Ising model on the Shastry–Sutherland lattice, with J₁, J₂, J₃, J₄, J₅ and J₇

The infinite Shastry–Sutherland lattice has sites (1,−2), (−2,−1), (2,1), (−1,2), repeated with periods (6,0) and (0,6), with metric R² = x² + y². Each site has a spin σ = ±1, and H = Σ J σᵢσⱼ, counting each pair once, with couplings labelled by symmetry class.

class | R² | example | pairs per site
1 | 8 | (4,−1) to (2,1) | 1/2
2 | 10 | (2,1) to (−1,2) | 2
3 | 20 | (−2,−1) to (2,1) | 1
4 | 32 | (1,−2) to (5,2) | 1/2
5 | 34 | (1,−2) to (−4,1) | 2
7 | 58 | (−5,−2) to (2,1) | 2

Bound the ground-state energy per site, E₀, for (J₁, J₂, J₃, J₄, J₅, J₇) = (5, −2, −1, 1, 3, −1), (−3, −1, 1, 1, 1, 1), (−6, −1, 5, 2, 1, 2) and (−5, 1, 1, 1, −1, 1).

With spatial averages C = ⟨σᵢσⱼ⟩, the energy per site is E = (1/2)J₁C₁ + 2J₂C₂ + J₃C₃ + (1/2)J₄C₄ + 2J₅C₅ + 2J₇C₇. An inequality that holds in every state of a small cluster can be averaged over all the cluster's symmetry images. That makes it a linear constraint on these moments in any configuration, periodic or not. Below, a, b, c, … are the values on a cluster's sites, in order, and brackets give the classes of their pairs. Each step adds a constraint that the last optimum violates, and minimizes E again. The steps were picked from a wider search, with the final certificate known.

For (5, −2, −1, 1, 3, −1), E = (5/2)C₁ − 4C₂ − C₃ + (1/2)C₄ + 6C₅ − 2C₇. Term by term, E ≥ −16 at the moments (C₁, C₂, C₃, C₄, C₅, C₇) = (−1, 1, 1, −1, −1, 1).
On the triangle a (4,−1), b (−1,2), c (1,4) [bc in class 1; ab, ac in 5], ⟨(a+b+c)²⟩ = 3 + 2C₁ + 4C₅ ≥ 1, as the sum is odd, so L₁ = 1 + C₁ + 2C₅ ≥ 0. It was −2 at the last optimum; now linear programming gives E ≥ −11 at (1, 1, 1, −1, −1, 1).
On the triangle a (−2,−1), b (5,2), c (1,4) [bc in 3; ac in 5; ab in 7], (a−b+c)² ≥ 1 gives L₂ = 1 − C₃ + C₅ − C₇ ≥ 0. It was −2; now E ≥ −9 at (−1, 1, 0, −1, 0, 1).
On (1,−2), (5,2), (−2,5) [ab in 4; ac, bc in 7], (a+b−c)² ≥ 1 gives L₃ = 1 + C₄ − 2C₇ ≥ 0. It was −2; now E ≥ −8 at (−1, 1, 1, −1, 0, 0).
On (2,1), (−1,2), (1,4) [bc in 1; ab, ac in 2], (b+c−a)² ≥ 1 gives L₄ = 1 + C₁ − 2C₂ ≥ 0. It was −2, but (1, 1, 0, −1, −1, 0) still reaches −8.
On (4,−1), (2,1), (−1,2) [ab in 1; bc in 2; ac in 5], (a−b+c)² ≥ 1 gives L₅ = 1 − C₁ − C₂ + C₅ ≥ 0. It was −2; now E ≥ −6 at (0, 1/2, 1/2, −1, −1/2, 0).
On a (1,−2), b (−4,1), c (2,1), d (1,4), e (−2,5) [ac, cd, de in 2; be in 3; ce in 4; ab, bd in 5; ad, bc in a further class 6, with R² = 36; ae in 7], ⟨(a+b−c+d−e)²⟩ = 5 − 6C₂ − 2C₃ + 2C₄ + 4C₅ − 2C₇ ≥ 1, so L₆ = 2 − 3C₂ − C₃ + C₄ + 2C₅ − C₇ ≥ 0. It was −2, but (0, 1/2, −1/2, 1, −1/2, 1) still reaches −6.
On (−2,−1), (2,1), (5,2) [bc in 2; ab in 3; ac in 7], (a+b−c)² ≥ 1 gives L₇ = 1 − C₂ + C₃ − C₇ ≥ 0. It was −1; now E ≥ −11/2 at (0, 1/2, 0, 1, −1/2, 1/2).
The certificate is E + 11/2 = (15/8)L₁ + (3/4)L₂ + (5/8)L₄ + (3/4)L₆ + (1/2)L₇ + (1/4)(1 − C₄), in which no term is negative. From above, a search of periodic cells suggests σ = −1 only where 3x + y ≡ 1, 3 mod 8 (16-site cell). Per cell 4 of 8, 8 of 32, 8 of 16, 0 of 8, 24 of 32 and 8 of 32 pairs are antiparallel, which matches the optimum, so E₀ = −11/2.
Relative to the ordering energy (a uniformly random configuration’s energy minus this one’s), 11/2, the gap went 191%, 100%, 64%, 45%, 45%, 9.1%, 9.1%, 0, and dropping one constraint reopens it to 64% (L₁), 9.1% (L₂), 15% (L₄), 9.1% (L₆) or 9.1% (L₇). For general couplings the multipliers are (J₁ + 2J₂ + 2J₃ + 6J₅ + 2J₇)/8 on L₁, (J₁ + 2J₂ − 2J₃ − 2J₅ − 6J₇)/4 on L₂, (3J₁ − 2J₂ − 2J₃ − 6J₅ − 2J₇)/8 on L₄, (2J₅ + 2J₇ − J₁ − 2J₂)/4 on L₆, (J₃ − 2J₇)/2 on L₇ and (2J₅ + 2J₇ − J₁ − 2J₂ − 2J₄)/4 on (1 − C₄). Varying J₂ alone, the proof holds for −7/2 ≤ J₂ ≤ −3/2. Above −3/2 the structure is beaten by σ = −1 only at (1,−8), (1,−2), (−2,−1), (2,1), (8,1), (14,1), (−7,2), (−1,2), (5,2), (1,4), (−8,5), (−2,5), with periods (6,6), (18,−18) (24-site cell), with moments (−1/3, 1/3, 0, 1/3, −1/3, 2/3).

For (−3, −1, 1, 1, 1, 1), E = −(3/2)C₁ − 2C₂ + C₃ + (1/2)C₄ + 2C₅ + 2C₇. With L₁ to L₇, E ≥ −11/2 at (0, 1/2, −1, −1, −1/2, −1).
On the sites of L₃, (a+b+c)² ≥ 1 gives L₈ = 1 + C₄ + 2C₇ ≥ 0. It was −2; now E ≥ −9/2 at (0, 1/2, −1, 1, −1/2, −1).
On the sites of L₂, (a+b+c)² ≥ 1 gives L₉ = 1 + C₃ + C₅ + C₇ ≥ 0. It was −3/2; now E ≥ −4 at (1, 1, −1, 1, 1, −1).
On (1,−2), (2,1), (−1,2) [ab, bc in 2; ac in 3], (a−b+c)² ≥ 1 gives L₁₀ = 1 − 2C₂ + C₃ ≥ 0. It was −2; now E ≥ −10/3 at (1, 1/3, −1/3, 1, 1/3, −1).
On (1,−2), (2,1), (−2,5) [ab in 2; bc in 4; ac in 7], (a−b+c)² ≥ 1 gives L₁₁ = 1 − C₂ − C₄ + C₇ ≥ 0. It was −4/3; now E ≥ −16/5 at (1, 1/5, −3/5, 1/5, 1/5, −3/5).
On a (1,4), b (−1,2), c (1,−2), d (8,1) [ab in 1; bc in 3; cd, da in 7], one of a = b, b ≠ c, c ≠ d, d ≠ a must fail. Their failure rates obey (1 − C₁)/2 + (1 + C₃)/2 + 2(1 + C₇)/2 ≥ 1, or L₁₂ = 2 − C₁ + C₃ + 2C₇ ≥ 0. It was −4/5; now E ≥ −28/9 at (5/9, 1/3, −1/3, 1/9, −1/9, −5/9).
On a (1,−2), b (4,−1), c (2,1), d (8,1), e (1,4) [bc in 1; ab, ac, ce in 2; bd in 3; be in 5; ae, cd in 6; ad, de in 7], ⟨(a+b−c+d+e)²⟩ = 5 − 2C₁ − 2C₂ + 2C₃ + 2C₅ + 4C₇ ≥ 1, so L₁₃ = 2 − C₁ − C₂ + C₃ + C₅ + 2C₇ ≥ 0. It was −4/9; now E ≥ −3 at (1, 0, −1, −1, 0, 0).
The certificate is E + 3 = (5/4)L₅ + (1/2)L₈ + (1/2)L₉ + (1/4)L₁₀ + (1/4)L₁₃. Take σ = −1 only where y ≡ 1, 2, 10, 11 mod 12 (8-site cell). Per cell 2 of 4, 4 of 16, 4 of 8, 2 of 4, 12 of 16 and 12 of 16 pairs are antiparallel, and the moments are (0, 1/2, 0, 0, −1/2, −1/2), so E₀ = −3.
Relative to the ordering energy, 3, the gap went 83%, 50%, 33%, 11%, 6.7%, 3.7%, 0, and dropping one constraint reopens it to 22% (L₅), 11% (L₈), 11% (L₉), 6.7% (L₁₀) or 3.7% (L₁₃). The simpler choice of σ = −1 only where x ≡ 1 mod 2 (4-site cell) has moments (1, −1, 1, 1, −1, −1), so the certificate's nonzero term is L₁₀ = 4, and it lies (1/4)·4 = 1 above the lower bound.

For (−6, −1, 5, 2, 1, 2), E = −3C₁ − 2C₂ + 5C₃ + C₄ + 2C₅ + 4C₇. With L₁ to L₁₃, E ≥ −9 at (1, 0, −1, −1, 0, 0).
On a (−1,2), b (1,4), c (5,2), d (1,−2) [ab in 1; bc, da in 3; cd in 4], one of a = b, b ≠ c, c ≠ d, d ≠ a must fail. Their failure rates obey (1 − C₁)/2 + 2(1 + C₃)/2 + (1 + C₄)/2 ≥ 1, or L₁₄ = 2 − C₁ + 2C₃ + C₄ ≥ 0. It was −2; now E ≥ −7 at (1, 0, −1, 1, 0, 0).
The certificate is E + 7 = (1/2)L₅ + L₉ + (1/2)L₁₀ + L₁₂ + (1/2)L₁₃ + L₁₄. Take σ = −1 only where x − y ≡ 1 mod 4 (8-site cell). Per cell 0 of 4, 8 of 16, 8 of 8, 0 of 4, 8 of 16 and 8 of 16 pairs are antiparallel, which matches the optimum, so E₀ = −7.
Relative to the ordering energy, 7, the gap went 29%, 0, and dropping one constraint reopens it to 2.2% (L₁₃) or 29% (L₁₄). Dropping just L₅, L₉, L₁₀ or L₁₂ costs nothing. As C₅ = (1/4)L₅ + (1/2)L₉ − (1/4)L₁₀ − (1/2)L₁₂ + (1/4)L₁₃, any configuration within ε of E₀ has −(1/2)ε ≤ C₅ ≤ (1/2)ε.

For (−5, 1, 1, 1, −1, 1), E = −(5/2)C₁ + 2C₂ + C₃ + (1/2)C₄ − 2C₅ + 2C₇. With L₁ to L₁₄, E ≥ −23/3 at (1, −1, −1/3, −1/3, 1, −1/3).
On the sites of L₅, (b+c−a)² ≥ 1 gives L₁₅ = 1 − C₁ + C₂ − C₅ ≥ 0. It was −2; now E ≥ −4 at (0, −1/2, −1, 0, 1/2, −1/2).
On the sites of L₇, (a+b+c)² ≥ 1 gives L₁₆ = 1 + C₂ + C₃ + C₇ ≥ 0. It was −1; now E ≥ −27/7 at (3/7, 1/7, −5/7, −1/7, 5/7, −3/7).
On (−2,−1), (2,1), (1,4) [bc in 2; ab in 3; ac in 5], (a+b−c)² ≥ 1 gives L₁₇ = 1 − C₂ + C₃ − C₅ ≥ 0. It was −4/7; now E ≥ −19/5 at (3/5, 0, −3/5, −1/5, 2/5, −2/5).
On (1,−2), (−1,2), (1,4) [bc in 1; ab in 3; ac in 6], (a+b−c)² ≥ 1 gives 1 − C₁ + C₃ − C₆ ≥ 0. On a (1,−2), b (−2,−1), c (2,1), d (5,2), e (−2,5) [ab, ac, cd in 2; bc in 3; ad, ce in 4; be in 6; ae, bd, de in 7], ⟨(a+b+c+d+e)²⟩ = 5 + 6C₂ + 2C₃ + 4C₄ + 6C₇ + 2C₆ ≥ 1, so 2 + 3C₂ + C₃ + 2C₄ + 3C₇ + C₆ ≥ 0. Adding these two cancels C₆ and leaves L₁₈ = 3 − C₁ + 3C₂ + 2C₃ + 2C₄ + 3C₇ ≥ 0. It was −2/5; now E ≥ −15/4 at (3/4, 1/8, −1/2, −1/4, 3/8, −3/8).
The certificate is E + 15/4 = (1/4)L₈ + (9/16)L₁₂ + (29/16)L₁₅ + (3/16)L₁₇ + (1/8)L₁₈. Take σ = −1 only at (−2,−7), (4,−7), (−4,−5), (2,−5), (−1,−4), (1,−2), (7,−2), (−2,−1), (4,−1), (−4,1), (2,1), (−7,2), (11,2), (−5,4), (1,4), (5,8), with periods (12,12), (12,−12) (32-site cell). Per cell 4 of 16, 32 of 64, 24 of 32, 8 of 16, 16 of 64 and 48 of 64 pairs are antiparallel, and the moments are (1/2, 0, −1/2, 0, 1/2, −1/2), so E₀ = −15/4.
Relative to the ordering energy, 15/4, the gap went 104%, 6.7%, 2.9%, 1.3%, 0, and dropping one constraint reopens it to 13% (L₈), 4.6% (L₁₂), 87% (L₁₅), 2.9% (L₁₇) or 1.3% (L₁₈). The simpler choice of σ = −1 only where x − y ≡ 1, 3, 5, 9, 11, 17, 25, 31, 33 mod 36 (24-site cell) has moments (1/3, 0, −1/3, 1/3, 2/3, −2/3), so the certificate's nonzero term is L₁₈ = 2/3, and it lies (1/8)·(2/3) = 1/12 above the lower bound.

The searches whose results were kept took 0.07 s, with candidate clusters and inequalities already listed.